The ground-state spin of V₁₂ as a tube of 4 stacked triangles

All 12 sites are V⁴⁺ (s = 1/2). H = Σ J Sᵢ·Sⱼ over 21 bonds (model values, cm⁻¹):
J = 120 on 1–2, 1–3, 2–3, 4–5, 4–6, 4–7, 5–6, 5–8, 6–9, 7–8, 7–9, 8–9, 10–11, 10–12, 11–12
J = 20 on 1–4, 2–5, 3–6, 7–10, 8–11, 9–12
Without diagonalizing, which total spin from 0 to 6 has the least energy E(S)? M is the total Sᶻ.

Bounds are rounded outwards (lower ones down, upper ones up) unless marked “about”. Differences and the percentage come from the printed bounds.

Lieb–Mattis fails on the loop 1–2–3–1, with its 3 antiferromagnetic bonds. A best collinear state turns 2, 3, 4, 8, 9, 10 down and frustrates 2–3, 5–6, 8–9, 11–12, for an energy −480 + 2×120 = −240 and |M| = 0.

S(A) sums the spins on the sites A, and a ⊗ b → c gives the sizes of two spins and of their sum. In a coupled state Sᵢ acts as gᵢS(A) (projection theorem), with g = 1 at first. Joining A to B adds the energy K times the product S(A)·S(B), where K = Σ J gᵢgⱼ over the bonds between them:
  Align S(3,12) to 1: g = 1/2.
  Align S(5,9) to 1: g = 1/2.
  Align S(6,8) to 1: g = 1/2.
  Align S(10,11) to 1: g = 1/2, inner bonds 120×0.25 = 30.
  S₄ with S₇, 1/2 ⊗ 1/2 → 0: product (0 − 0.75 − 0.75)/2 = −0.75, K = 120, energy −90.
  S₁ with S₂, 1/2 ⊗ 1/2 → 0: product (0 − 0.75 − 0.75)/2 = −0.75, K = 120, energy −90.
  S(5,9) with S(6,8), 1 ⊗ 1 → 0: product (0 − 2 − 2)/2 = −2, K = 4×120×(1/2)×(1/2) = 120, energy −240.
  S(3,12) with S(10,11), 1 ⊗ 1 → 0: product (0 − 2 − 2)/2 = −2, K = 2×120×(1/2)×(1/2) = 60, energy −120.
So min E ≤ 30 − 2×90 − 240 − 120 = −510, with S = 0. A matrix-product state certifies E(0) ≤ −551.46. Any sector with a lower bound above that is out.

Split H − 200M into solvable pieces, whose minima add up to a lower bound. M′ is a piece's own M:
  20 S₁·S₄ − 20M′ is least at 1/2 ⊗ 1/2 → 0: 20×(−0.75) − 20×0 = −15; likewise S₂·S₅, S₃·S₆, S₇·S₁₀, S₈·S₁₁ and S₉·S₁₂
  60 S(1,2,3)² − 180M′ is least at spin 1/2: 60×0.75 − 180×(1/2) = −45; likewise S(10,11,12)²
  30 S(4,5,6)² − 60M′ is least at spin 1/2: 30×0.75 − 60×(1/2) = −7.5; likewise S(7,8,9)²
  60 S(4,8)·S(5,7) − 60M′ is least at 1 ⊗ 1 → 0: 60×(−2) − 60×0 = −120; likewise S(4,9)·S(6,7) and S(5,9)·S(6,8)
Bonds in several pieces get their full J: 2×60 = 120 on 4–5, 4–7 (and bonds equivalent by symmetry). The pieces' fields total 180 + 20 = 200 on 1, 2, 3, 10, 11, 12; 3×60 + 20 = 200 on 4…9. Subtract the squares' s(s+1) terms, 405. The sum is −6×15 − 2×45 − 2×7.5 − 3×120 − 405 = −960, so at M = S, E(S) ≥ −960 + 200S. That reaches −551.46 at S ≈ 2.04, and excludes S ≥ 3.

A moment bound minimizes ⟨H⟩ requiring only ⟨O†O⟩ ≥ 0 for spin polynomials O of a given degree (at degree 3, scalars and vectors on connected sites), and that S² acts as S(S+1) in the moments used. Optimality adds two facts about a sector's lowest state: ⟨[H, Sᵢ·Sⱼ×Sₖ]⟩ = 0, and ⟨[O, [H, O]]⟩ ≥ 0 for O = Σ c Sᵢ·Sⱼ. Certified bounds on E(S) (costs are for S = 0), with a dash where one wasn't run:
S | multiplets | degree 1 (10 moments, <0.1 s) ≥ | degree 2 (160, 0.1 s) ≥ | + optimality (160, 0.3 s) ≥ | + degree 3 (631, 0.7 s) ≥ | trial ≤
0 | 132 | −900.01 | −555.21 | −553.78 | −551.63 | −551.46
1 | 297 | −859.17 | −553.47 | −552.05 | −550.18 | −549.86
2 | 275 | −777.47 | −455.13 | – | – | –
The spins not listed are already excluded.

Degree 1 removes none; degree 2 removes S = 2; optimality removes none; degree 3 removes S = 1. E(0) is enclosed to 0.17 cm⁻¹ (0.031% of 551.46). So the ground state has S = 0, as the collinear state suggests. The lowest level of another spin lies between −550.18 + 551.46 = 1.28 and −549.86 + 551.63 = 1.77 cm⁻¹ higher. In H − hM, no higher spin crosses before h = 1.28 cm⁻¹, about 1.4 T at g = 2 (0.9337 cm⁻¹ per tesla).

Uncertified, symmetrized ⟨Sᵢ·Sⱼ⟩ at S = 0 in the last relaxation (trial state in brackets), for one bond of each symmetry class: −0.25 (−0.25) on 1–2, −0.09 (−0.09) on 1–4, −0.21 (−0.21) on 4–5, −0.59 (−0.59) on 4–7.